The anatomy of a DQG certificate for singlet stannylene (SnH₂) with Sn–H at 3 Å, (6e, 6o)

The model geometry, chosen for the singlet, is C2v, with these bond lengths in Å: each Sn–H 1.78. Angle: H1–Sn–H2 90°. From there Sn–H1 and Sn–H2 are set to 3 Å, the pieces moving rigidly. H is the Coulomb Hamiltonian of 6 electrons in the 6 natural orbitals of a ¹A₁ CASSCF/def2-SVP (core potential on Sn) solution, with 9 inner orbitals (4 a₁, 1 a₂, 2 b₁, 2 b₂) kept full. This finite model is defined by its integrals in double precision, and its lower bounds say nothing about the continuum.

Orbitals (C2v labels; main atomic weights):
1 (a₁): Sn 5s
2 (a₁): σ(Sn–H); H 1s 52%, Sn 5p 47%
3 (b₂): σ(Sn–H); H 1s 54%, Sn 5p 45%
4 (b₂): σ*(Sn–H); Sn 5p 55%, H 1s 45%
5 (a₁): σ*(Sn–H); Sn 5p 52%, H 1s 46%
6 (b₁): Sn 5pπ

The determinant Φ with occupations |222000⟩ lies at −214.2508 hartree. E is H's lowest singlet eigenvalue, in millihartree (mEh) from there, and −E will be called the correlation energy. Which spin and symmetry blocks of the D, Q and G conditions carry the lower bound, and which squares hold its slack?

Energy bounds are rounded outwards (lower ones down, upper ones up). The gaps and percentages that follow come from the printed numbers, except the channels' shares in Φ and Ψ, which are rounded to add up to 100%.

⟨H⟩ is linear in the one- and two-electron density matrices (the moments), so its minimum under conditions that every state obeys is a lower bound, here certified in interval arithmetic. The minimizing moments are called the optimum. With annihilators a, occupations n = a†a and their total N, ⟨B†B⟩ ≥ 0 for any linear combination B of monomials aa (D), a†a† (Q) or a†a (G). For aaa (T1) or a†aa (T2), the three-electron terms cancel in ⟨B†B + BB†⟩ ≥ 0. T2′ is ⟨B†B + CC†⟩ ≥ 0, where C is of type a†aa and B adds single annihilators to it. The moments are spin-invariant, and obey the sum rules ⟨X(N − 6)⟩ = ⟨XS_z⟩ = 0 for X = 1 or a†a. So the 6 electrons form 6 singlet and 9 triplet pairs, as do the 6 holes. The singlet operators are P(p,q) = (a_p↑a_q↓ + a_q↑a_p↓)/√2, P(p,p) = a_p↑a_p↓ and C(p,q) = (a†_p↑a_q↑ + a†_p↓a_q↓)/√2, and the triplets are represented by R(p,q) = a_p↑a_q↑ and M(p,q) = a†_p↑a_q↓. Each condition thus splits into a singlet and a triplet channel, which are matrices with a row for each operator.

Full CI (56 ¹A₁ functions) gives a state Ψ with the leading weights |222000⟩ 0.697, |211110⟩ 0.125, |220200⟩ 0.052, |202020⟩ 0.050, |200220⟩ 0.022, |220020⟩ 0.017 and occupations 1.964, 1.689, 1.686, 0.313, 0.310, 0.039. Ψ proves E ≤ −133.1837 and is numerically exact, so a lower bound's gap to that is its own slack. DQG gives E ≥ −138.39 in 0.06 s, a gap of 5.2063 mEh, or 3.9% of the correlation energy.

The multipliers found write H − L = Σ w B†B, with L the bound and w ≥ 0 in mEh, up to the sum rules and the spin average. So in Φ the squares add up to −L = 138.39 mEh. These are the largest, with the leading terms of each normalized B (all such details are uncertified).
block | terms of B that annihilate Φ | its other terms | w | ⟨B†B⟩ in Φ | product
G singlet A₁ | 0.48 C(3,4) − 0.47 C(2,5) + 0.40 C(6,6) + … | 0.34 C(1,1) + 0.23 C(4,3) − 0.21 C(5,2) − 0.20 C(3,3) − 0.15 C(2,2) | 378 | 0.096 | 36.3
G singlet B₂ | 0.40 C(4,5) − 0.39 C(3,5) + 0.39 C(5,4) + … | 0.16 C(4,2) − 0.15 C(5,3) + … | 420 | 0.049 | 20.6
Q singlet A₁ | 0.94 P†(1,1) − 0.25 P†(1,2) + … | 0.15 P†(6,6) + 0.07 P†(4,4) + 0.07 P†(5,5) | 509 | 0.030 | 15.3
G triplet A₁ | 0.48 M(3,4) − 0.48 M(6,6) − 0.43 M(2,5) + … | 0.24 M(5,2) − 0.23 M(4,3) + … | 119 | 0.11 | 13.1
That is 62% of the sum.

In Ψ they add up to the gap, and the bound would be exact if every B annihilated Ψ. These are the largest there.
block | terms of B that annihilate Φ | its other terms | w | ⟨B†B⟩ in Ψ | product
G triplet B₂ | 0.64 M(2,4) − 0.55 M(3,5) + 0.29 M(1,4) + … | 0.20 M(5,3) − 0.18 M(4,2) + … | 125 | 0.0057 | 0.713
G singlet A₁ | 0.48 C(3,4) − 0.47 C(2,5) + 0.40 C(6,6) + … | 0.34 C(1,1) + 0.23 C(4,3) − 0.21 C(5,2) − 0.20 C(3,3) − 0.15 C(2,2) | 378 | 0.0017 | 0.643
Q singlet A₁ | 0.94 P†(1,1) − 0.25 P†(1,2) + … | 0.15 P†(6,6) + 0.07 P†(4,4) + 0.07 P†(5,5) | 509 | 0.0011 | 0.560
Q singlet A₁ | 0.68 P†(3,3) − 0.62 P†(2,2) − 0.23 P†(2,5) + … | 0.18 P†(4,4) − 0.14 P†(5,5) + … | 17.3 | 0.029 | 0.502
That is 46% of the sum.

Each channel's share of those two sums, over all its squares before rounding, and the bound without it:
channel | rows | in Φ | in Ψ | E ≥ without it | factor on the gap
D singlet | 21 | 4% | 3% | −140.92 | ×1.49
D triplet | 15 | < 1% | 1% | −138.43 | ×1.01
Q singlet | 21 | 30% | 23% | −155.3 | ×4.25
Q triplet | 15 | < 1% | < 1% | −138.39 | ×1.00
G singlet | 36 | 45% | 38% | −198.0 | ×12.4
G triplet | 36 | 21% | 35% | −146.09 | ×2.48

Without the G singlet, the optimum violates G, for example on orbitals 1 [Sn 5s], 3 [σ(Sn–H)] and 4, 5 [σ*(Sn–H)]. Take B₁ = a†₅↑a₄↑ and B₂ = a†₁↑a₃↑.
rounded mean of | Ψ | optimum
B₁†B₁ = n₄↑(1−n₅↑) = n₄↑ − n₄↑n₅↑ | 0.133 | 0.037
B₂†B₂ = (1−n₁↑)n₃↑ = n₃↑ − n₁↑n₃↑ | 0.015 | 0.031
B₁†B₂ = a†₄↑a₅↑a†₁↑a₃↑ = a†₁↑a†₄↑a₅↑a₃↑ | 0.004 | 0.059
In the last column the cross term's size exceeds the Cauchy–Schwarz limit √(0.037×0.031) = 0.034. For B = B₁ − B₂, ⟨B†B⟩ = 0.037 + 0.031 − 2×0.059 = −0.050, against 0.140 in Ψ.

Without the Q singlet, the optimum violates Q, for example on orbitals 1 [Sn 5s], 3 [σ(Sn–H)] and 4 [σ*(Sn–H)]. Take B₁ = a†₄↑a†₄↓, B₂ = a†₃↑a†₃↓ and B₃ = a†₁↑a†₁↓.
rounded mean of | Ψ | optimum
B₁†B₁ = (1−n₄↑)(1−n₄↓) = 1 − n₄↑ − n₄↓ + n₄↑n₄↓ | 0.780 | 0.771
B₂†B₂ = (1−n₃↑)(1−n₃↓) = 1 − n₃↑ − n₃↓ + n₃↑n₃↓ | 0.093 | 0.095
B₃†B₃ = (1−n₁↑)(1−n₁↓) = 1 − n₁↑ − n₁↓ + n₁↑n₁↓ | 0.016 | 0.035
B₁†B₂ = a₄↓a₄↑a†₃↑a†₃↓ = a†₃↑a†₃↓a₄↓a₄↑ | −0.229 | −0.272
B₁†B₃ = a₄↓a₄↑a†₁↑a†₁↓ = a†₁↑a†₁↓a₄↓a₄↑ | −0.020 | −0.140
B₂†B₃ = a₃↓a₃↑a†₁↑a†₁↓ = a†₁↑a†₁↓a₃↓a₃↑ | 0.008 | −0.008
For B = B₁ + 2B₂ + 2B₃, the last column gives ⟨B†B⟩ = 0.771 + 4×0.095 + 4×0.035 − 4×0.272 − 4×0.140 − 8×0.008 = −0.421, against 0.284 in Ψ.

Without the G triplet, the optimum violates G, for example on orbital 1 [Sn 5s]. For B = a†₁↑a₁↓, B†B = (1−n₁↑)n₁↓ = n₁↓ − n₁↑n₁↓ has the mean 0.002 in Ψ, but −0.022 in that optimum.

Without the D singlet, the optimum violates D, for example on orbitals 2 [σ(Sn–H)], 5 [σ*(Sn–H)] and 6 [Sn 5pπ]. Take B₁ = a₂↓a₂↑, B₂ = a₅↓a₅↑ and B₃ = a₆↓a₆↑.
rounded mean of | Ψ | optimum
B₁†B₁ = n₂↑n₂↓ | 0.779 | 0.784
B₂†B₂ = n₅↑n₅↓ | 0.091 | 0.096
B₃†B₃ = n₆↑n₆↓ | 0.019 | 0.017
B₁†B₂ = a†₂↑a†₂↓a₅↓a₅↑ | −0.224 | −0.269
B₁†B₃ = a†₂↑a†₂↓a₆↓a₆↑ | −0.018 | −0.039
B₂†B₃ = a†₅↑a†₅↓a₆↓a₆↑ | 0.006 | −0.062
For B = B₁ + 2B₂ + 2B₃, the last column gives ⟨B†B⟩ = 0.784 + 4×0.096 + 4×0.017 − 4×0.269 − 4×0.039 − 8×0.062 = −0.492, against 0.299 in Ψ.

Dropping a single symmetry block of G gives these lower bounds, and factors on the gap.
symmetry | rows | singlet | triplet
A₁ | 14 | −190.4 (×11.0) | −145.16 (×2.30)
A₂ | 4 | −138.39 (×1.00) | −138.39 (×1.00)
B₁ | 6 | −138.44 (×1.01) | −138.39 (×1.00)
B₂ | 12 | −147.74 (×2.80) | −139.82 (×1.27)

Adding three-index channels to DQG, one at a time:
added | rows | E ≥ | gap closed | seconds
T1 doublet | 70 | −134.567 | 73% | 0.1
T1 quartet | 20 | −137.85 | 10% | 0.07
T2′ doublet | 222 | −133.3611 | 97% | 0.3
T2′ quartet | 90 | −134.822 | 69% | 0.1
all four | 402 | −133.3527 | 97% | 0.4